Effective mass along ∇z from the ground state's density, in a tetragonal lattice with space group P4/n

In the infinite continuum, H = −∇² + (∇²√ρ)/√ρ has ground state √ρ, where

ρ = 1 + 0.7 C₁ − 0.1 C₂
C₁ = sin x sin y cos z
C₂ = sin(2x + y) sin z + sin(x − 2y) sin z

The coordinates are the phases of the reciprocal basis vectors, in which ∇² = ∂x² + ∂y² + 0.75∂z². For small k along ∇z the lowest band is φ|k|². Bound φ = m/m*, which is also a mean-field condensate's superfluid fraction at this density.

Bounds are rounded outwards (lower ones down, upper ones up). Percentages come from the printed numbers.

For periodic u, the state √ρ exp(iκ(z + u)) has energy κ²J, where J = ⟨ρ|∇(z + u)|²⟩ is a mean over the cell. The best u is exact to order κ², so φ = min J/0.75. Subdividing the cell proves 0.27 ≤ ρ ≤ 1.73, so φ ≥ 0.27. By Cauchy–Schwarz, any conserved current also gives a lower bound. A uniform one gives φ ≥ 1/⟨1/ρ⟩ ≥ 0.91, and straight streamlines (Leggett) the mean of each line's harmonic mean, φ ≥ 0.92. At fixed z, ρ averages to 1, so no u(z) improves on φ ≤ 1.

Any u has a residual r = ∇·ρ∇(z + u), and correcting it would lower J by exactly ⟨r (−∇·ρ∇)⁻¹ r⟩. Replacing ρ there by its extremes puts the minimum between J − R/0.27 and J − R/1.73, where R = ⟨r (−∇²)⁻¹ r⟩. These 15 waves are needed, with −∇²f = tf:

wave | t | mean square
f₁ = sin x sin y sin z | 2.75 | 1/8
f₂ = sin(2x + y) cos z + sin(x − 2y) cos z | 5.75 | 1/2
f₃ = sin x + sin y | 1 | 1
f₄ = sin 2z | 3 | 1/2
f₅ = sin x cos 2z + sin y cos 2z | 4 | 1/2
f₆ = sin(2x − y) − sin(x + 2y) | 5 | 1
f₇ = cos 2x sin 2z + cos 2y sin 2z | 7 | 1/2
f₈ = sin(2x − y) cos 2z − sin(x + 2y) cos 2z | 8 | 1/2
f₉ = sin 3x + sin 3y | 9 | 1
f₁₀ = cos 2x cos 2y sin 2z | 11 | 1/8
f₁₁ = sin 3x cos 2z + sin 3y cos 2z | 12 | 1/2
f₁₂ = sin(3x + 2y) − sin(2x − 3y) | 13 | 1
f₁₃ = cos(3x − y) sin 2z − cos(x + 3y) sin 2z | 13 | 1/2
f₁₄ = sin(3x + 2y) cos 2z − sin(2x − 3y) cos 2z | 16 | 1/2
f₁₅ = cos(4x + 2y) sin 2z + cos(2x − 4y) sin 2z | 23 | 1/2

∇z·∇C₁ = −0.75 f₁ and ∇z·∇C₂ = 0.75 f₂. So u = 0 has r = −0.525 f₁ − 0.075 f₂ and R = 0.525²×(1/8)/2.75 + 0.075²×(1/2)/5.75 ≈ 0.01302, giving 0.935 ≤ φ ≤ 0.990. Next vary u in f₁ and f₂.

−∇·(C₁∇f₁) = (3/16) f₄ − (7/16) f₇ + (11/16) f₁₀
−∇·(C₂∇f₁) = (1/8) f₃ + (1/16) f₅ − (1/8) f₆ + (5/16) f₈ + (3/8) f₉ − (9/16) f₁₁ − (5/8) f₁₂ + (13/16) f₁₄
−∇·(C₁∇f₂) = −(1/4) f₃ − (7/16) f₅ − (1/2) f₆ − (11/16) f₈ + (3/4) f₉ + (15/16) f₁₁ − f₁₂ − (19/16) f₁₄
−∇·(C₂∇f₂) = (3/4) f₄ − (13/4) f₁₃ − (23/8) f₁₅

With coefficients c₁ and c₂, J = 0.75 + 0.13125 c₁ + 0.075 c₂ + 0.34375 c₁² + 2.875 c₂². Near its minimum, u = −0.19 f₁ − 0.01 f₂ has J ≈ 0.73701 and
r = −0.0025 f₁ − 0.0175 f₂ − 0.004125 f₃ + 0.0241875 f₄ − 0.00425 f₅ − 0.001125 f₆ − 0.0581875 f₇ − 0.01075 f₈ − 0.001875 f₉ + 0.0914375 f₁₀ + 0.01725 f₁₁ + 0.004875 f₁₂ + 0.00325 f₁₃ − 0.02375 f₁₄ + 0.002875 f₁₅.
Then R ≈ 0.000521 (its largest parts being 46% from f₇, 19% from f₄ and 18% from f₁₀), so 0.9801 ≤ φ ≤ 0.9823. The best u has the symmetry of ∇z·∇ρ, and all such waves up to a cutoff give:

symmetrized waves in u | J/0.75 ≤ | φ ≥ | φ ≤ | width/(1 − φ) | time
12 with t ≤ 5.75 | 0.9825 | 0.9805 | 0.9822 | 9.4% | 1 ms
27 with t ≤ 11.75 | 0.98195 | 0.98166 | 0.98191 | 1.4% | 0.9 ms
60 with t ≤ 20 | 0.981866 | 0.981841 | 0.981862 | 0.12% | 2 ms
132 with t ≤ 35.75 | 0.9818575 | 0.9818556 | 0.9818572 | 0.0088% | 3 ms
295 with t ≤ 61 | 0.98185684 | 0.98185678 | 0.98185683 | 0.00028% | 8 ms

So 1.01847842 ≤ m*/m ≤ 1.01847848. Second order in ρ − 1 gives 1 − 0.01302/0.75, which is provably too high, by about 4.3% of 1 − φ. Along ∇x, φ lies in [0.9743, 0.9744], so that direction is heavier.

Changing the modulation gives:

ρ | second order | certified φ
1 + 0.35 C₁ − 0.05 C₂ | 0.9957 | [0.9956, 0.9957]
1 − 0.1 C₂ | 0.9993 | [0.9993, 0.9994]
1 + 0.7 C₁ | 0.9833 | [0.9826, 0.9827]